Diffusion coefficient of an exclusion process whose hops depend on four neighbours

Each site of an infinite chain is empty (0) or holds a particle (1). Strings of adjacent sites change at these rates:
001000 ⇌ 000100: 2 both ways
001001 ⇌ 000101: 3 both ways
001010 ⇌ 000110: 3 both ways
001011 ⇌ 000111: 5 both ways
011000 ⇌ 010100: 3 both ways
011001 ⇌ 010101: 5 both ways
011010 ⇌ 010110: 5 both ways
011011 ⇌ 010111: 2 both ways
101000 ⇌ 100100: 3 both ways
101001 ⇌ 100101: 5 both ways
101010 ⇌ 100110: 5 both ways
101011 ⇌ 100111: 2 both ways
111000 ⇌ 110100: 5 both ways
111001 ⇌ 110101: 2 both ways
111010 ⇌ 110110: 2 both ways
111011 ⇌ 110111: 2 both ways
In equilibrium the sites are independent, and 0, 1 have probabilities 1/2, 1/2. Particles are conserved, so there is no gap: if nothing else is conserved, hydrodynamics predicts that a wave of small wave number k relaxes at the rate Dk². Bound the Green–Kubo coefficient D.

Bounds are rounded outwards (lower ones down, upper ones up). Percentages come from the printed bounds, and the one after “at least” is rounded down.

The density is 1/2, and the particle number's variance per site is χ = 1/4. By the Varadhan–Spohn formula, Dχ is the infimum of ΣPc(d + δG)². The sum is over the forward moves, of probability P, rate c and particle displacement d, and δG is the change in any weighted count G of local patterns. G = 0 gives Dχ ≤ (1/64)(2) + (1/64)(3) + (1/64)(3) + (1/64)(5) + (1/64)(3) + (1/64)(5) + (1/64)(5) + (1/64)(2) + (1/64)(3) + (1/64)(5) + (1/64)(5) + (1/64)(2) + (1/64)(5) + (1/64)(2) + (1/64)(2) + (1/64)(2) = 27/32, so D ≤ 27/8.

Upper bounds. Let N count a pattern, with * for any site. Scaling one count optimally removes b²/A, where b = ΣPc·d·δG and A = ΣPc·δG². For G = N(1**11) − N(11**1), the flux Pc splits by (d, δG) as (1, −2): 5/512, (1, −1): 55/256, (1, 0): 223/512, (1, 1): 23/128, (1, 2): 1/256. The distinct gains from a pattern of up to 5 sites that contains no 0, alone or less its mirror image:
G | b | A | D ≤
N(1**11) | −3/128 | 17/32 | 3.371
N(1*111) | −1/128 | 3/16 | 3.374
N(1**11) − N(11**1) | −3/64 | 115/256 | 3.356
N(1*111) − N(111*1) | −1/64 | 155/512 | 3.372
Together, N(1**11) − N(11**1), N(1*11) − N(11*1) and N(1*111) − N(111*1) have A = [[230,−60,82], [−60,320,128], [82,128,155]]/512 and b = (−3/64, 0, −1/64). The weights −A⁻¹b = (0.143, 0.0545, −0.0692) remove b·A⁻¹b, and give D ≤ 3.353.

Lower bounds. Take other reversible rates a, of either sign, on the same moves, such that forward minus backward rates in a window equal h(window less its last site) − h(window less its first). Then ΣPa·δG = 0 for every G, and Cauchy–Schwarz gives Dχ ≥ (ΣPad)²/Σ(Pa²/c).
With each rule padded to 6 sites, take a = 9 for 001000→000100, 10 for 001001→000101, 12 for 001010→000110, 9 for 001011→000111, 12 for 011000→010100, 13 for 011001→010101, 11 for 011010→010110, 8 for 011011→010111, 10 for 101000→100100, 11 for 101001→100101, 13 for 101010→100110, 10 for 101011→100111, 9 for 111000→110100, 10 for 111001→110101, 8 for 111010→110110, 5 for 111011→110111. Then h = 9[**1**] + [**1*1] + 3[**11*] − 4[**111] − [*1**1] − 2[*1*1*] + 4[*1*11] + 3[*11**] − 4[*111*] − [1**1*] + [1*1**] + 4[11*1*] − 4[111**], where brackets test a pattern. So Dχ ≥ (5/2)²/(7921/960), and D ≥ 3.029.

Optimizing over all patterns, or all such rates, within a window:
sites | independent choices of a | D ≥ | D ≤ | seconds
2 | – | – | 3.375 | <0.01
3 | – | – | 3.375 | <0.01
4 | – | – | 3.375 | <0.01
5 | – | – | 3.353 | 0.01
6 | 4 | 3.031 | 3.231 | 0.05
7 | – | – | 3.225 | 0.1
8 | 10 | 3.069 | 3.224 | 0.8
10 | 32 | 3.124 | – | 1

So 3.124 ≤ D ≤ 3.224, a width of 3.1% of the upper bound. The uncorrelated estimate G = 0 is too high by at least 4.6%. With the same rates at other densities (a on 8 sites, G on 7):
density | bound from G = 0 | D ≥ | D ≤
1/10 | 2.438 | 2.417 | 2.429
1/4 | 3.055 | 2.917 | 2.991
3/4 | 2.680 | 2.500 | 2.585
9/10 | 2.150 | 2.110 | 2.126